Weighted clusters for a compass–Heisenberg-type model on the Pt₃O₄ net, K = (−1, −1, −1), J = 0.1

Spins 1/2 with Pauli matrices σ = (X, Y, Z) sit on the infinite Pt₃O₄ net (four- and three-coordinated sites). Its 3D cell has 14 sites (A1 to A4, B1, B2, C1 to C8), and C6(0,0,1) is C6 shifted by (0,0,1) cells. Each cell's 24 bonds form three symmetry classes:
class 1, K₁ = −1: x-bonds A1–C2, A2–C1, A3–C5, A4–C8; y-bonds A1–C6(0,0,1), A2–C3, A3–C4(0,1,0), A4–C7 (making three-site paths)
class 2, K₂ = −1: x-bonds A1–C7, A2–C4, A3–C3, A4–C6(0,−1,1); y-bonds A1–C1, A2–C2(0,−1,0), A3–C8, A4–C5(0,−1,0) (making three-site paths)
class 3, K₃ = −1: x-bonds B1–C4(1,1,0), B1–C6, B2–C3, B2–C7(−1,0,−1); y-bonds B1–C2, B1–C5(1,0,−1), B2–C1(−1,0,0), B2–C8(0,0,−1) (making four-arm stars)
H = Σ K σᵞᵢσᵞⱼ + J Σ σᵢ·σⱼ counts each bond once, with J = 0.1. Here γ is the bond's own axis. Bound the ground-state energy per site, e.

Bounds are rounded outwards (lower ones down, upper ones up). Unless stated otherwise, gaps and percentages come from the printed numbers.

Let k₁, k₂, k₃ be the means of ⟨σᵞσᵞ⟩ over each class and c₁, c₂, c₃ those of ⟨σ·σ⟩ over each class. Then e = −(4/7)k₁ − (4/7)k₂ − (4/7)k₃ + (2/35)c₁ + (2/35)c₂ + (2/35)c₃. A symmetry that permutes the bonds' axes permutes X, Y and Z with them, by a rotation that includes time reversal if the permutation is odd. One bond is diagonal in Bell states, with levels 0.7, 1.1, −0.9, −0.9. Term by term, e ≥ −(12/7) × 0.9 > −1.5429.

Any state bounds e from above. These repeat a unit along the given cell vectors, perhaps with commuting or disjoint gates on top, so that interval arithmetic can evaluate them on the infinite lattice.
optimized unit | repeated by | e ≤
14 unentangled spins | (1,0,0) (0,1,0) (0,0,1) | −0.8870
14 spins with 24 commuting gates exp(−iθSᶻSᶻ), one a bond, in local axes | (1,0,0) (0,1,0) (0,0,1) | −0.9424
one 16-site and one 12-site cluster | (1,0,0) (0,1,1) (0,1,−1) | −0.9193
one 16-site and one 12-site cluster joined by five 4-site, two 3-site and one 2-site gate | (1,0,0) (0,1,1) (0,1,−1) | −0.9484

For Anderson's cluster bound, spread one cell's total couplings, −8 for k₁, −8 for k₂, −8 for k₃, 0.8 for c₁, 0.8 for c₂ and 0.8 for c₃, over the matching terms in a cluster, to make an operator W. Averaged over its symmetry copies, ⟨W⟩ = 14e in the ground state, so e ≥ λ/14 for its lowest eigenvalue λ. The weights can be tuned, and other terms added with weights that cancel over equivalent places, since neither changes that average. These are four of 34 clusters tried with tuned weights, each the best trade-off of bound and simplicity in its size range, except IV, picked as a weaker contrast:
I, C1 with its three neighbours and two further sites: C1, A1, A2, B2(1,0,0), C2(0,−1,0), C3(1,0,0)
II, C1 with its three neighbours and four further sites: C1, A1, A2, B2(1,0,0), C2(0,−1,0), C2, C3(1,0,0), C7
III, C1 with its three neighbours and seven further sites: C1, A1, A2, B2(1,0,0), C2(0,−1,0), C2, C3, C3(1,0,0), C7, C4, C8(1,0,−1)
IV, B1 with its four neighbours and six further sites: B1, C2, C4(1,1,0), C5(1,0,−1), C6, A1(0,0,−1), A1, A2(0,1,0), A2(1,1,0), A3(1,0,−1), A3(1,0,0)

The table has certified lower bounds on e, with the number of free weights in brackets. The gap is from a row's best bound to the best trial state's energy, relative to that energy's magnitude, 0.9484.
cluster | sites | bonds by class | equal weights | tuned weights | added pair terms | added four-site terms | gap | seconds
I | 6 | 1+2+2 | −1.0925 | −1.0815 (4) | −1.0797 (9) | none free | 14% | 0.2
II | 8 | 2+3+2 | −1.1300 | −1.0412 (8) | −1.0322 (21) | not run | 8.8% | 0.6
III | 11 | 3+4+3 | −1.1071 | −1.0252 (14) | −0.9951 (53) | not run | 4.9% | 15
IV | 11 | 4+2+4 | −1.1130 | −1.0671 (4) | −1.0643 (28) | not run | 12% | 5
On III, tuned weights close 52% of the gap from −1.1071 and added pair terms 19%. The 8 sites of II beat the 11 of IV by 0.0321.

Number the sites of II from 1 to 8. Each row's terms share its weight evenly.
for | terms | equal weight | mean in a ground state of that W | tuned weight
k₁ | 1–3 | −4 | 0.696 | −6.54
k₁ | 2–6 | −4 | 0.960 | −1.46
k₂ | 1–2 | −8/3 | 0.267 | −4.66
k₂ | 2–8 | −8/3 | 0.960 | −1.77
k₂ | 3–5 | −8/3 | 0.638 | −1.57
k₃ | 1–4 | −4 | 0.502 | −5.53
k₃ | 4–7 | −4 | 0.844 | −2.47
c₁ | 1–3 | 0.4 | 0.550 | 0.45
c₁ | 2–6 | 0.4 | 0.952 | 0.35
c₂ | 1–2 | 4/15 | −0.344 | 0.41
c₂ | 2–8 | 4/15 | 0.952 | 0.39
c₂ | 3–5 | 4/15 | 0.284 | 0
c₃ | 1–4 | 0.4 | 0.048 | 0.65
c₃ | 4–7 | 0.4 | 0.758 | 0.15
Equal weights let k₂ be 0.267 on 1–2 but 0.960 on the equivalent 2–8. Tuning gives these two terms the weights −4.7 and −1.8, and both means become 0.644 in a mixture of the tuned W's lowest states. With these rounded weights, interval Cholesky factorization proves W ≥ −14.5759, so e ≥ −1.0412.

That optimum still tells apart operators that the lattice makes equivalent. Added terms equalize the sets (a), (b) and (c) in turn, each the best of up to four tried, using four of the 13 further free weights.
set | added terms | mean just before its turn | weight
(a) | Y₁Y₃ | −0.625 | −0.44
(a) | Y₂Y₆ | −0.407 | 0.44
(b) | Z₁Z₂ | 0.235 | −0.18
(b) | Z₂Z₈ | 0.153 | −0.31
(b) | Z₃Z₅ | 0.417 | 0.49
(c) | X₁X₅ | −0.369 | 0.61
(c) | X₁X₆ | −0.450 | −0.61
The 14 earlier weights are now −7.39, −0.61, −5.4, −1.19, −1.41, −5.19, −2.81, 1.16, −0.36, 1.02, 0.01, −0.23, 0.43, 0.37. With this rounding, W ≥ −14.4751, so e ≥ −1.0340, a gain of 0.0072. With unrounded weights, the three steps bring 41%, 34% and 25% of the gain. The table's −1.0322 comes from a separate certificate, with all 21 free weights tuned to seven decimals.

The best lower bound is the table's entry for III with added pair terms, whose certificate isn't printed. So −0.9951 ≤ e ≤ −0.9484, which is 0.0614 to 0.1081 below the unentangled state's −0.8870. Diagonalizing 14 sites with periods (1,0,0) (0,1,0) (0,0,1) gives an uncertified −0.9680.
uncertified mean | optimum of cluster III | best trial state | difference × coefficient in e
k₁ | 0.5768 | 0.5411 | 0.0204
k₂ | 0.6250 | 0.5990 | 0.0149
k₃ | 0.6382 | 0.5898 | 0.0277
c₁ | 0.2630 | 0.1709 | −0.0053
c₂ | 0.3416 | 0.2690 | −0.0041
c₃ | 0.3820 | 0.2622 | −0.0068
The last column adds up to 0.0468, which differs from cluster III's gap of 0.0467 owing to rounding.

Retuning cluster III, without added terms, at other values of J gives these bounds, beside some of its uncertified means:
J | e ≥ | c₁ | c₂ | c₃
−0.5 | −1.8813 | 0.96 | 0.95 | 0.96
−0.3 | −1.5563 | 0.94 | 0.93 | 0.94
−0.1 | −1.2436 | 0.88 | 0.86 | 0.90
0.3 | −0.9180 | 0.20 | 0.26 | 0.28
0.5 | −0.8572 | −0.35 | −0.35 | −0.35
0.9 | −1.7211 | −1.37 | −1.34 | −1.43
Used as a trial state at another J, the original ground state has energy e + ((4/7)c₁ + (4/7)c₂ + (4/7)c₃)(J − 0.1), which can't be below that row's bound. Since e ≤ −0.9484, J = 0.5 gives (4/7)c₁ + (4/7)c₂ + (4/7)c₃ ≥ (−0.8572 + 0.9484)/0.4 ≥ 0.228 and J = −0.1 gives (4/7)c₁ + (4/7)c₂ + (4/7)c₃ ≤ (−1.2436 + 0.9484)/(−0.2) ≤ 1.476.